A random-field ferromagnet on the square-octagon lattice, repeating every 36 sites

The infinite square-octagon lattice consists of the integer points (x, y) with exactly one coordinate divisible by 3, with metric R² = x² + y². Spins σ = ±1 have H = −Σ J σσ′ − Σ η σ, with bonds on the pairs at R² = 1 and those at 2. The couplings have periods (9,0) and (0,9). A cell's sites are a (1,0), b (2,0), c (4,0), d (5,0), e (7,0), f (8,0), g (0,1), h (3,1), i (6,1), j (0,2), k (3,2), l (6,2), m (1,3), n (2,3), o (4,3), p (5,3), q (7,3), r (8,3), s (0,4), t (3,4), u (6,4), v (0,5), w (3,5), x (6,5), y (1,6), z (2,6), A (4,6), B (5,6), C (7,6), D (8,6), F (0,7), G (3,7), K (6,7), L (0,8), M (3,8), N (6,8). Two letters name a bond, which may cross into the next cell. Unless listed, J = 1 and η = 0.

Sample 1: η = −1 on a, C; η = 1 on e, j, A, B; η = −2 on d, k, p; η = 2 on c, l, m, t, w, G; η = −3 on b, n, o; η = 3 on f, s, u, D.
Sample 2: η = −1 on A, K; η = 1 on a, D, L; η = −2 on p, r, C, M; η = 2 on i, v, z, F; η = −3 on g, G; η = 3 on x.
Sample 3: η = −1 on b, M; η = 1 on f, g, l, n, s, x; η = −2 on d, r, F; η = 2 on j; η = −3 on w; η = 3 on h, N.
Sample 4: η = −1 on m, o, z, G; η = −2 on e, j, l, r; η = 2 on c, d, u; η = −3 on y; η = 3 on v, M.

Bound each sample's ground-state energy per cell, E₀, over all configurations of the infinite lattice.

Per cell, E = −S + 2W, where S is the sum of the strengths |J| and |η|, and W is that sum over the broken (positive) terms. A path of bonds between opposite fields, written [a…b], must break a bond or an end's field. If such paths are weighted so that those through each term add to at most its strength, their total weight is at most W. Those tried here repeat no letter and have at most 6 terms.

Sample 1 has S = 99. Its shortest candidates have 3 terms ([CD], [cd], [lp], [mn], [nt], [ot], [pu]), and the best weights give W ≥ 7. Breaking cd, lp, mn, nt, ot, pu, CD in every cell would pay for these, but gives [agj] no break. Allowing up to 4, 5 terms (30, 68 candidates) gives 11, 12.
The certificate puts weight 1 on [cd], [lp], [mn], [nt], [ot], [pu], [CD], [agj], [bMG], [bhc], [dNe], [baLf]. So E₀ ≥ −99 + 2·12 = −75.
Setting σ = −1 only on b, h, k, n, o, p breaks ab, bM, ch, lp, mn, nt, ot, pu, a, d, C (a single letter is a field), so W = 12 and E₀ = −75. The shortest paths proved 58% of W.

Sample 2 has S = 84. Its shortest candidates have 3 terms ([CD], [ag], [xC], [zG]), and the best weights give W ≥ 4. Breaking ag, xC, zG, CD in every cell would pay for these, but gives [abM] no break. Allowing up to 4, 5 terms (19, 40 candidates) gives 10, 12.
The certificate puts weight 1 on [ag], [xC], [zG], [CD], [ilp], [pux], [rsv], [xBK], [zwA], [gfLF], [idcM], [LabM]. So E₀ ≥ −84 + 2·12 = −60.
Setting σ = +1 only on v, x, y, z, D, F breaks sv, ux, wz, xB, xC, zG, CD, FL, a, i, L, so W = 12 and E₀ = −60. The shortest paths proved 33% of W.

Sample 3 has S = 79. Its shortest candidates have 3 terms ([bh], [dN], [jr], [rs]), and the best weights give W ≥ 4. Breaking bh, dN, jr, rs in every cell would pay for these, but gives [bag] no break. Allowing up to 4, 5, 6 terms (13, 35, 68 candidates) gives 8, 10, 11.
The certificate puts weight 1 on [dN], [jr], [bag], [dch], [fLF], [hbM], [lqr], [ntw], [wABx], [svyzw], [FDCKN]. So E₀ ≥ −79 + 2·11 = −57.
Setting σ = +1 on the whole cell breaks b, d, r, w, F, M, so W = 11 and E₀ = −57. The shortest paths proved 36% of W.

Sample 4 has S = 81. Its shortest candidates have 3 terms ([GM], [vy]), and the best weights give W ≥ 2. Breaking vy, GM in every cell would pay for these, but gives [dNe] no break. Allowing up to 4, 5, 6 terms (14, 26, 52 candidates) gives 7, 9, 10.
The certificate puts weight 1 on [vy], [GM], [dNe], [dil], [lpu], [msv], [rqu], [chko], [vDFy], [jgabM]. So E₀ ≥ −81 + 2·10 = −61.
Setting σ = +1 only on c, d, v, M breaks bM, ch, di, dN, sv, vy, vD, GM, u, so W = 10 and E₀ = −61. The shortest paths proved 20% of W.

All this took 3 s.